Two qubits with XY exchange, and two modes with transverse and rotating-wave coupling

With Pauli matrices X, Y, Z and untruncated oscillators a and b, in units of a's quantum,
H = 0.5Z₁ + Z₂ + 0.25(X₁X₂ + Y₁Y₂) + a†a + b†b + 0.3X₂(a + a†) + [(0.3X₁ − 0.3iY₁)b† + h.c.].
Bound the ground energy E from below, by sums of squares and by constraints on the ground state's moments.

Bounds are rounded outwards (lower ones down, upper ones up). Gaps and percentages come from the printed numbers.

H is real and commutes with Z₁Z₂(−1)^(a†a + b†b). A Ritz state with up to 4 quanta gives E ≤ −1.53214190, which is S ≈ 0.0321 below the uncoupled level at −1.500. Dropping the squares A†A with A = 0.3X₂ + a and A†A with A = 0.3X₁ − 0.3iY₁ + b leaves −0.27 + 0.32Z₁ + Z₂ + 0.25(X₁X₂ + Y₁Y₂), so E ≥ −1.5900, a gap of 1.8 S.

Any other squares A†A may be dropped too, if what remains acts on the qubits alone. Letting A combine a, a†, b, b† and qubit operators of the same symmetry gives −1.53262, closing 99% of that gap. Further terms in A, the best pair first, with the runners-up in brackets:
Z₁Z₂a and Z₁Z₂a†: −1.532153, 99.98% closed (in their place, the pair with Z₂a would reach about −1.532159 and that with Y₁Y₂a −1.532364).

Pruned and rounded, such a certificate is H = R + Σ Qᵢⱼvᵢ†vⱼ, with Q positive semidefinite and given by its lower triangle:
v = (X₁, iY₁, X₂, iY₂, a, a†, b),
Q = [0.155; −0.153, 0.153; 0.094, −0.097, 0.515; −0.095, 0.095, −0.49, 0.479; −0.017, −0.016, 0.204, −0.095, 0.98; 0.017, −0.016, 0.096, −0.095, 0, 0.02; 0.3, −0.3, 0, 0, 0, 0, 1].
Expanding reproduces H's terms with oscillators, here up to adjoints:
X₂a: 0.204 + 0.096 = 0.3
X₁b: 0.3
iY₁b: 0.3
a†a: 0.98 + 0.02 = 1
b†b: 1
X₁a: −0.017 + 0.017 = 0
iY₁a: 0.016 − 0.016 = 0
iY₂a: 0.095 − 0.095 = 0
What remains is R = −1.322 + 0.194Z₁ + 0.02Z₂ + 0.062X₁X₂ + 0.06Y₁Y₂, whose lowest eigenvalue gives E ≥ −1.537. This short version closes 92% of the first gap.

Allowing every A that is linear in the oscillators is the same as minimizing ⟨H⟩ over moments of degree 2 with all ⟨A†A⟩ ≥ 0, and gives −1.53214194. An eigenstate also has ⟨[H, O]⟩ = 0.
A ground state has ⟨O†[H, O]⟩ ≥ 0 as well, since O cannot lower its energy. The cases that limit the fourth moments are
O = a²: ⟨0.6X₂a†²a + 2a†²a²⟩ ≤ 0.
O = ab: ⟨0.3(X₁a†b†a + X₂a†b†b) − 0.3iY₁a†b†a + 2a†b†ab⟩ ≤ 0.
O = b²: ⟨0.6X₁b†²b − 0.6iY₁b†²b + 2b†²b²⟩ ≤ 0.

In the table O runs over the products whose commutator fits the degree, and ⟨Oᵢ†[H, Oⱼ]⟩ is a positive matrix.
constraints | moments | lower bound | gap/S | time
degree 2: squares | 65 | −1.53214194 | 1.2e-6 | 20 ms
and [H, O] | 65 | −1.53214194 | 1.2e-6 | 20 ms
and O†[H, O] | 65 | −1.53214194 | 1.2e-6 | 40 ms
degree 4: squares alone | 291 | −1.53214194 | 1.2e-6 | 0.1 s
and O†[H, O] for O = a², ab, b² | 291 | −1.53214193 | 9.3e-7 | 0.2 s
and [H, O] | 291 | −1.53214193 | 9.3e-7 | 0.2 s
and O†[H, O] | 291 | −1.53214193 | 9.3e-7 | 0.4 s
Squares of degree 4 alone gain nothing, as their quartic terms cannot cancel. The solver's residuals are bounded with the ground state's ‖aᵏψ‖ ≤ 0.3ᵏ and ‖bᵏψ‖ ≤ 0.6ᵏ, which follow from taking those powers for O. Maximizing ⟨H⟩ under the last row's constraints gives E ≤ −1.5321419 with no trial state.

With ⟨H⟩ held below the Ritz bound, the sixth row encloses these moments of the equal mixture of ground states:
moment | first row's optimum (uncertified) | proved
⟨Z₁⟩ | −0.998 | [−0.9982, −0.9981]
⟨Z₂⟩ | −0.977 | [−0.9773, −0.9772]
⟨X₁X₂⟩ | −0.013 | [−0.0131, −0.0130]
⟨Y₁Y₂⟩ | 3e-4 | [0.0002, 0.0003]
⟨X₂a⟩ | −0.110 | [−0.1096, −0.1095]
⟨X₁b⟩ | −0.001 | [−0.0009, −0.0007]
⟨iY₁b⟩ | 2e-4 | [0.0002, 0.0003]
⟨a²⟩ | 0.033 | [0.0328, 0.0329]
⟨a†a⟩ | 0.013 | [0.0134, 0.0135]